Boundary terms in a cluster bound for the ionic Hubbard model on the staggered dimer ladder at n = 1

Spin-½ electrons move on an infinite one-dimensional lattice with sites A, B, C and D in each cell. Each cell's bonds, with the far end's cell offset in brackets, are of three types:
  α (strong legs): A–B, D–C(1), with t = 1
  β (weak legs): C–D, B–A(1), with t = 0.7
  γ (rungs): A–C, B–D, with t = 1
Each site has three bonds.

  H = −Σ_bonds t T_ij + Σ_sites [(U/2) q_i² + ε q_i],

with T_ij = Σ_σ (c†_iσ c_jσ + h.c.) and q_i = n_i − 1. Here U = 8; ε = 1 on A and D; ε = −1 on B and C. There is n = 1 electron per site, and e is the ground-state energy per site.

Take the cluster A0 B0 C0 D0 C1, with sites numbered 1 to 5 in that order. Sites are named by position, so B1 is site B of cell 1. Which equalities between the means of equivalent operators raise its lower bound on e most, once the weights of H's own terms are optimized?

Bounds are rounded outwards (lower ones down, upper ones up). Gaps and percentages come from the printed numbers.

Averaging a ground state over the lattice's symmetries keeps its energy and gives equivalent terms equal means. The equivalent sites are A ~ D and B ~ C. So if a cluster operator h has the same total coefficient, for each type of term, as one cell of H − μ Σ q_i, then 4e = ⟨h⟩, which is at least the lowest level λ of h over all sectors of particle number and Sᶻ. Each bound has its own best μ, and a cluster's means refer to a mixture of the lowest states of h with the right density. The cluster has the bonds α 12 45, β 34, γ 13 24. Equal weights give
  h = −(T_12 + T_13 + T_24 + T_45) − 1.4 T_34 + 4(q_1² + q_4²) + (8/3)(q_2² + q_3² + q_5²) + (q_1 + q_4) − (2/3)(q_2 + q_3 + q_5) − μ[(q_1 + q_4) + (2/3)(q_2 + q_3 + q_5)],
and e ≥ −0.5358 at μ ≈ 2.01. The largest sector has 100 states. Some of the means that should agree are (uncertified)
  q_1² 0.087, q_4² 0.153;
  q_2² 0.088, q_3² 0.131, q_5² 0.059;
  q_2 0.024, q_3 0.036, q_5 0.017;
  T_12 0.760, T_45 0.691;
  T_13 0.529, T_24 0.450.
The optimized weights, at μ = 1.24, round to
  h = −0.8 T_12 − 1.2 T_45 − 1.4 T_34 − 0.49 T_13 − 1.51 T_24 + 0.6 q_1² + 7.4 q_4² + 4.54 q_2² + 2.37 q_3² + 1.09 q_5² − 0.64 q_1 + 0.16 q_4 − 1.87 q_2 − 1.54 q_3 − 1.07 q_5.
With 0, 1, 2, … electrons the lowest levels are about 20.96, 12.12, 5.59, 1.74, −0.47, −1.964, −1.966, −1.79, −0.84, 2.64, 11.04. The proved minimum gives e ≥ −1.9664/4 = −0.4916. A separate certificate, not shown, has less rounded coefficients, and its own minimum over all particle numbers gives −0.4910.

Upper bounds come from trial states. Uncorrelated sites, filled at random so as to minimize just the on-site terms, have energy 0. A Hartree–Fock state (local spins up to 0.46, hardly any net spin) gives e ≤ −0.3130. Matrix-product states of bond dimension 16, 40 and 100 give e ≤ −0.3760, −0.3805 and −0.3811. A gap is the distance from a lower bound to −0.3811, relative to the energy 0.3811 gained over the uncorrelated sites.

If operators F and G are equivalent in the lattice, a multiple of F − G may be added to h, and the best one forces ⟨F⟩ = ⟨G⟩. We write S_i for the spin at i, X_ij = Σ_σ (c†_iσ c_jσ + h.c.)(n_i,−σ − ½), Y_ij = Σ_σ (c†_iσ c_jσ + h.c.)(n_i,−σ − n_j,−σ)², S_ij = ½ c†_i σ c_j + h.c. (σ being the Pauli matrices) and R_kij = c†_k↑ c†_k↓ (c_i↓ c_j↑ + c_j↓ c_i↑) + h.c. For the five types of operator whose means disagree most, among simple ones on up to three orbitals, imposing just the most violated relation gives
  S_1·S_23 − S_4·S_25, with mean 0.179: e ≥ −0.4791;
  X_23 − X_52, with mean 0.084: e ≥ −0.4745;
  T_23 − T_25, with mean 0.075: e ≥ −0.4884;
  X_32 − X_25, with mean 0.061: e ≥ −0.4841;
  S_4·S_5 − S_1·S_2, with mean 0.057: e ≥ −0.4897.
Each step below makes such trials and keeps the best, reoptimizing all coefficients. An arrow is a translation, and ~ another symmetry.
step | F | G | their sites | ⟨F⟩, ⟨G⟩ before | both after | lower bound | its rise as a share of the starting gap
1 | X_23 | X_52 | B0 C0 ~ C1 B0 | 0.083, −0.001 | 0.041 | −0.4745 | 15%
2 | X_32 | X_25 | C0 B0 ~ B0 C1 | 0.104, 0.024 | 0.063 | −0.4669 | 6.9%
3 | S_1·S_23 | S_4·S_25 | A0 B0 C0 ~ D0 B0 C1 | 0.015, −0.059 | −0.024 | −0.4646 | 2.1%
4 | S_4·S_5 | S_1·S_2 | D0 C1 ~ A0 B0 | −0.456, −0.502 | −0.472 | −0.4635 | 1.0%
5 | Y_12 | Y_45 | A0 B0 ~ D0 C1 | 0.781, 0.765 | 0.767 | −0.4626 | 0.8%
6 | S_2·S_4 | S_1·S_3 | B0 D0 ~ A0 C0 | −0.225, −0.278 | −0.239 | −0.4614 | 1.1%
7 | q_4² S_2·S_5 | q_1² S_2·S_3 | D0 B0 C1 ~ A0 B0 C0 | 0.004, −0.012 | 0.002 | −0.4596 | 1.6%
8 | T_25 | T_23 | B0 C1 ~ B0 C0 | 0.061, 0.010 | 0.027 | −0.4584 | 1.1%
9 | Y_13 | Y_24 | A0 C0 ~ B0 D0 | 0.416, 0.395 | 0.406 | −0.4572 | 1.1%
10 | X_21 | X_54 | B0 A0 ~ C1 D0 | 0.093, 0.077 | 0.085 | −0.4570 | 0.2%
11 | q_4 S_2·S_5 | q_1 S_2·S_3 | D0 B0 C1 ~ A0 B0 C0 | −0.001, −0.007 | −0.002 | −0.4560 | 0.9%
12 | q_5 S_2·S_4 | q_2 S_1·S_3 | C1 B0 D0 ~ B0 A0 C0 | 0.002, −0.005 | −0.004 | −0.4556 | 0.4%
13 | q_4 q_2² | q_1 q_3² | D0 B0 ~ A0 C0 | −0.012, −0.016 | −0.013 | −0.4555 | 0.1%
14 | q_2 q_5 | q_2 q_3 | B0 C1 ~ B0 C0 | −0.001, −0.004 | −0.002 | −0.4551 | 0.4%
15 | R_213 | R_524 | B0 A0 C0 ~ C1 B0 D0 | 0.004, −0.003 | 0.001 | −0.4549 | 0.2%

At step 2 the largest mismatch, 0.093 between S_1·S_23 and S_4·S_25, would have gained 0.0015, against 0.0076 for the one kept.

Optimizing the weights of H's terms imposes 8 relations and gives −0.4910. Whole families, with P_ij = c†_i↑ c†_i↓ c_j↓ c_j↑ + h.c., add to that:
family | more relations | lower bound | share of that gap closed
+ X_ij | 6 | −0.4654 | 23%
+ S_k·S_ij | 3 | −0.4779 | 12%
+ q_k² T_ij | 3 | −0.4813 | 8.8%
+ Y_ij | 3 | −0.4818 | 8.4%
+ q_i² q_j² | 3 | −0.4860 | 4.5%
+ q_k T_ij | 3 | −0.4878 | 2.9%
+ q_i q_j² | 6 | −0.4881 | 2.6%
+ T_ij | 1 | −0.4884 | 2.4%
+ S_i·S_j | 3 | −0.4888 | 2.0%
+ q_i q_j | 3 | −0.4892 | 1.6%
+ P_ij | 3 | −0.4901 | 0.8%
+ q_k q_i q_j | 1 | −0.4902 | 0.7%
+ q_k² S_i·S_j | 3 | −0.4903 | 0.6%
+ q_k S_i·S_j | 3 | −0.4906 | 0.4%
+ R_kij | 3 | −0.4907 | 0.3%
+ the families on up to two orbitals together | 28 | −0.4587 | 29%
+ the families on up to three orbitals together | 47 | −0.4537 | 34%
The first eight families' largest mismatches at the optimized weights are X_23 0.083 against X_52 −0.001; S_1·S_23 0.040 against S_4·S_25 −0.139; q_5² T_24 0.061 against q_2² T_13 0.007; Y_12 0.772 against Y_45 0.722; q_2² q_5² 0.013 against q_2² q_3² 0.006; q_5 T_24 0.023 against q_2 T_13 −0.001; q_4 q_5² −0.015 against q_1 q_2² −0.023; T_23 0.059 against T_25 −0.016.
The last row took 1 s from a warm start, and the 15 chosen relations reach 97% of its gain over their starting point.

The gap 0.0726 of the best bound splits among the terms of H by the difference of their uncertified means:
term | coefficient per site | mean in the bound | in the best trial state | part of the gap
q_i² on A and D | 2 | 0.1158 | 0.0859 | −0.060
q_i on A and D | 0.5 | −0.0389 | −0.0335 | 0.003
q_i² on B and C | 2 | 0.0953 | 0.0859 | −0.019
q_i on B and C | −0.5 | 0.0389 | 0.0335 | 0.003
T_ij on α bonds | −0.5 | 0.8053 | 0.6157 | 0.095
T_ij on β bonds | −0.35 | 0.5728 | 0.2993 | 0.096
T_ij on γ bonds | −0.5 | 0.4677 | 0.5575 | −0.045

Result: −0.4537 ≤ e ≤ −0.3811, a gap of 19%. The lower bound comes from adding the families on up to three orbitals together, by a separate certificate that is not shown. The best mean-field energy found, −0.3130, is too high by 0.0681 to 0.1407.